Is there a gap in a qutrit chain with the moves 01 ↔ 10, 11 ↔ 20 and 12 ↔ 21?

Each site of an infinite chain has the states |0⟩, |1⟩, |2⟩, and H = Σhᵢ, where hᵢ acts on 2 consecutive sites as P₁ + 3P₂ + 3P₃ + P₄, with orthogonal projectors on
P₁: |01⟩ − 3|10⟩
P₂: 2|11⟩ − |20⟩
P₃: 2|12⟩ − |21⟩
P₄: the span of |02⟩, |22⟩
Bound Δ, the infimum of the positive spectrum over all finite defects and domain walls between zero-energy states.

All bounds are rounded outwards (lower ones down, upper ones up). The percentage width comes from the printed bounds, as does the percentage after “at least”, which is rounded down.

The moves conserve the count N(1) + 2N(2). Up to period 3, the repeating pattern on which no term acts is 0.

Upper bounds. H maps a finite defect in such patterns only to other shapes and positions of it, and any positive level among these is at least Δ (z is the Bloch phase per step, tried at ±1). A search of hundreds of defects for low levels gave this example:
- …000 1 000… only hops, in steps of 1. On it 10H = 10 − 3z − 3z⁻¹. At z = 1 this is 2/5.

On 3 sites, h₁+h₂ splits the strings on which it acts into connected classes:
001 010 100: [[1,−3,0], [−3,10,−3], [0,−3,9]]/10, eigenvalues 0, 7/10, 13/10
002: 1
011 020 101 110 200: [[25,−12,−3,0,0], [−12,16,0,0,0], [−3,0,10,−3,0], [0,0,−3,33,−12], [0,0,0,−12,6]]/10, characteristic polynomial 2500x⁵ − 22500x⁴ + 67275x³ − 75925x² + 31296x − 2916, eigenvalues 0.129, 0.672, 1.06, 3.36, …
012 021 102: [[25,−12,−3], [−12,16,0], [−3,0,19]]/10, characteristic polynomial 50x³ − 300x² + 513x − 236, eigenvalues 0.743, 1.88, 3.37
022 (and 1 more with this spectrum): 2
111 120 201 210: [[48,−12,−12,0], [−12,30,0,−12], [−12,0,7,−3], [0,−12,−3,15]]/10, characteristic polynomial 25x⁴ − 250x³ + 705x² − 540x + 54, eigenvalues 0.117, 1.03, 3.14, 5.72
112 121 202 211 220: [[24,−6,−6,0,0], [−6,15,0,−6,0], [−6,0,8,0,0], [0,−6,0,15,−6], [0,0,0,−6,8]]/5, characteristic polynomial 625x⁵ − 8750x⁴ + 43225x³ − 91800x² + 82764x − 25488, eigenvalues 0.661, 1.15, 2.23, 4.17, …
122 212 221: [[17,−6,0], [−6,15,−6], [0,−6,8]]/5, characteristic polynomial 25x³ − 200x² + 439x − 228, eigenvalues 0.754, 2.61, 4.64

A short certificate, checked exactly, is M = 0.2{h₁,h₂} + 0.8{h₂,h₃} + {h₁,h₃} + ΣᵢΣ_P aᵢ(P) g(P) Pᵢ ≥ 0, where h = Σg(P) P:
projector | g | a₁, a₂, a₃ | g − Σa
P₁ | 1 | 0.05, 0.3, 0.27 | 0.38
P₂ | 3 | 0.5, 0.4, 1.72 | 0.38
P₃ | 3 | 0.95, 0.8, 0.87 | 0.38
P₄ | 1 | 0.15, 0.45, 0.02 | 0.38
The anticommutators have total weight 1 at each distance up to 2, as in H², and farther terms commute and have products ≥ 0. So the translates of M add up to at most H² − 0.38H, and Δ ≥ 0.38.

Lower bounds. Let εₘ be the least nonzero level of m consecutive terms with open ends. Terms more than 1 apart commute, so their products are ≥ 0, and ‖h‖ ≤ 3. Squaring the block and adding its translates, as Knabe did, then gives Δ ≥ (mεₘ − 3)/(m − 1), which no length below makes positive. More flexibly, a semidefinite program makes Σᵢⱼhᵢhⱼ/(m − |i − j|) − γΣhᵢ/m + Y⊗1 − 1⊗Y ≥ 0 on the block, where Y acts on the excited states of m − 1 terms, within each class of strings that they connect. Over all translates Y cancels and only distant products are missing, so H² ≥ γH and Δ ≥ γ.
m | largest matrix | εₘ ≥ | in the class of | unknowns in Y | γ | seconds
2 | 5 | 0.1171 | 111 | 5 | fails (≈ −2.2) | 0.03
3 | 12 | 0.1363 | 0111 | 58 | 0.399999 | 0.08
4 | 30 | 0.1368 | 00011 | – | not run | 0.03
5 | 76 | 0.1368 | 000011 | – | not run | 0.06
6 | 196 | 0.1368 | 0000011 | – | not run | 0.2

What mattered at m = 3. Each version of that inequality is limited by a worst block state (uncertified), whose products at distance 0, 1, … add up to about the best γ, in units of its energy. With Y = 0 it has 31, 68, 1% of its energy on successive terms, whereas Y forces equal shares.
version | % of its energy in the leading parts of h | products by distance | γ
Y = 0 | P₁: 64, P₂: 34, P₃: 2, the rest: <1 | 1.720, −2.351, 0.043 | none
no products beyond distance 1 | P₁: 100 | 1.000, −0.600 | 0.399999
full | P₁: 100 | 1.000, −0.600, ≈0 | 0.399999

So 0.399999 ≤ Δ ≤ 2/5, a width of under 0.001% of the upper bound. The level ε₆ ≤ 0.1369, with 22, 75, 3, <1, ≈0, ≈0% of its energy on successive terms, lies at least 65% below Δ: the ends put it inside the bulk gap.